Order of two Bloch levels at k = (0, 0, 1) in a body-centred tetragonal lattice with space group I4/mmm

A particle in the infinite continuum has H = −∇² + V, with

V = −0.2 C₁
C₁ = cos x cos z + cos y cos z

The coordinates are the phases bᵢ·r of the conventional cell's reciprocal basis, so ∇² = ∂x² + ∂y² + 0.25∂z², with energies in units of ħ²b₁²/2m. Reciprocal vectors G = (h, j, l) have integer entries with h + j + l even, and |G|² = h² + j² + 0.25l².

At Bloch vector k = (0, 0, 1), sector A is even under (x, y, z) → (−x, y, z), (−y, −x, z) and (x, y, −z). Sector B is even under (−x, y, z) and (y, x, z), and odd under (−x, y, −z). Bound their lowest levels, E_A and E_B, and Δ = E_B − E_A.

Bounds are rounded outwards (lower ones down, upper ones up). Percentages, and bounds on Δ for this V, come from the printed numbers.

Term by term, V ≥ v = −(0.2×2) = −0.4.

Sector A has symmetrized waves of kinetic energy 0.25, 1, 2, …, of which five are needed.

function | kinetic energy t | mean square
f₁ = cos z | 0.25 | 1/2
f₂ = cos x + cos y | 1 | 1
f₃ = cos x cos 2z + cos y cos 2z | 2 | 1/2
f₄ = cos x cos y cos z | 2.25 | 1/8
f₅ = cos 2x cos z + cos 2y cos z | 4.25 | 1/2

C₁f₁ = (1/2) f₂ + (1/2) f₃
Vf₁ = −0.1 f₂ − 0.1 f₃
C₁f₂ = f₁ + 2 f₄ + (1/2) f₅
Vf₂ = −0.2 f₁ − 0.4 f₄ − 0.1 f₅

So f₁ has energy θ = 0.25, and squared couplings (after normalization) w₂ = 0.1²×2 = 0.02 and w₃ = 0.1² = 0.01. Orthogonal to f₁ and f₂, H ≥ t + v ≥ 2 − 0.4 = 1.6. So E = 0.2167 is a lower bound if the Schur complement of H − E on f₁ and f₂ is nonnegative. Each other function lowers that by at most the product of its couplings over t + v − E, which leaves 1/2 × [[a, b], [b, c]], with
a = 0.0333 − 0.01/1.3833 ≥ 0.02607
c = 1.5666 − 0.04/1.6333 − 0.01/3.6333 ≥ 1.53935
b = −0.2
As a > 0 and ac ≥ b², E_A ≥ 0.2167. From above, f₁ + u f₂ has energy (0.25 − 0.4 u + 2 u²)/(1 + 2 u²), and u = 0.13 gives E_A ≤ 0.2243.

Sector B starts at t = 0.25, 2, 2.25, …, of which seven are needed.

function | t | mean square
g₁ = sin z | 0.25 | 1/2
g₂ = cos x sin 2z + cos y sin 2z | 2 | 1/2
g₃ = cos x cos y sin z | 2.25 | 1/8
g₄ = sin 3z | 2.25 | 1/2
g₅ = cos 2x sin z + cos 2y sin z | 4.25 | 1/2
g₆ = cos x cos y sin 3z | 4.25 | 1/8
g₇ = cos 2x sin 3z + cos 2y sin 3z | 6.25 | 1/2

C₁g₁ = (1/2) g₂
Vg₁ = −0.1 g₂
C₁g₂ = (1/2) g₁ + g₃ + (1/2) g₄ + (1/4) g₅ + g₆ + (1/4) g₇
Vg₂ = −0.1 g₁ − 0.2 g₃ − 0.1 g₄ − 0.05 g₅ − 0.2 g₆ − 0.05 g₇

Here θ = 0.25, and w₂ = 0.1² = 0.01. Keeping g₁ and g₂, with E = 0.2442 below 2.25 − 0.4:
a = 0.0058
c = 1.7558 − 0.02/1.6058 − 0.0125/3.6058 − 0.0025/5.6058 ≥ 1.73943
b = −0.1
As a > 0 and ac ≥ b², E_B ≥ 0.2442. From above, g₁ + u g₂ has energy (0.25 − 0.2 u + 2 u²)/(1 + u²), and u = 0.057 gives E_B ≤ 0.2444.

So far 0.0199 ≤ Δ ≤ 0.0277, which already puts A lower. Now let P project on a sector's n functions of least kinetic energy, listed above or not. Ritz's upper bound ignores the rest. Schur's lower bound keeps the couplings to them, but lowers V to −0.4 among them. Aronszajn's lowers W = V + 0.4 ≥ 0 to WP(PWP)⁻¹PW, and also bounds the second level, which Temple's inequality needs.

sector | n | Ritz (upper) | Schur | Aronszajn | Temple | (upper − best lower)/splitting | time
A | 1 | 0.250 | 0.193 | 0.199 | 0.181 | 196% | 4 ms
A | 3 | 0.21879 | 0.21810 | 0.21814 | 0.21719 | 2.5% | 4 ms
A | 7 | 0.2182316 | 0.2182288 | 0.2182288 | 0.2182137 | 0.011% | 4 ms
A | 16 | 0.21822901 | 0.21822900 | 0.21822900 | 0.21822894 | 3.8×10⁻⁵% | 3 ms
B | 1 | 0.2500 | 0.2426 | 0.2427 | 0.2427 | 28% | 3 ms
B | 4 | 0.244272 | 0.244258 | 0.244259 | 0.244242 | 0.050% | 3 ms
B | 10 | 0.24426017 | 0.24426016 | 0.24426016 | 0.24426015 | 3.8×10⁻⁵% | 4 ms

Hence 0.02603115 ≤ Δ ≤ 0.02603117, and A is lower. Among all the levels at this k (uncertified), E_A is band 1 and E_B is band 2.

First-order perturbation theory gives Δ = 0, missing the splitting. Second order gives 0.25 − 0.02/0.75 − 0.01/1.75 ≈ 0.2176190 for A, which is provably too low, by about 2.3% of |Δ|. For B it gives 0.25 − 0.01/1.75 ≈ 0.2442857, which is provably too high, by about 0.098% of |Δ|.

With λV in place of V, the two unrounded second-order sums predict Δ ≈ 0.02667 λ².

λ | predicted | certified Δ
−1 | 0.0267 | [0.0260, 0.0261]
0.25 | 0.00167 | [0.00166, 0.00167]
0.5 | 0.00667 | [0.00662, 0.00663]
1 | 0.0267 | [0.0260, 0.0261]
2 | 0.107 | [0.0976, 0.0977]
4 | 0.427 | [0.324, 0.325]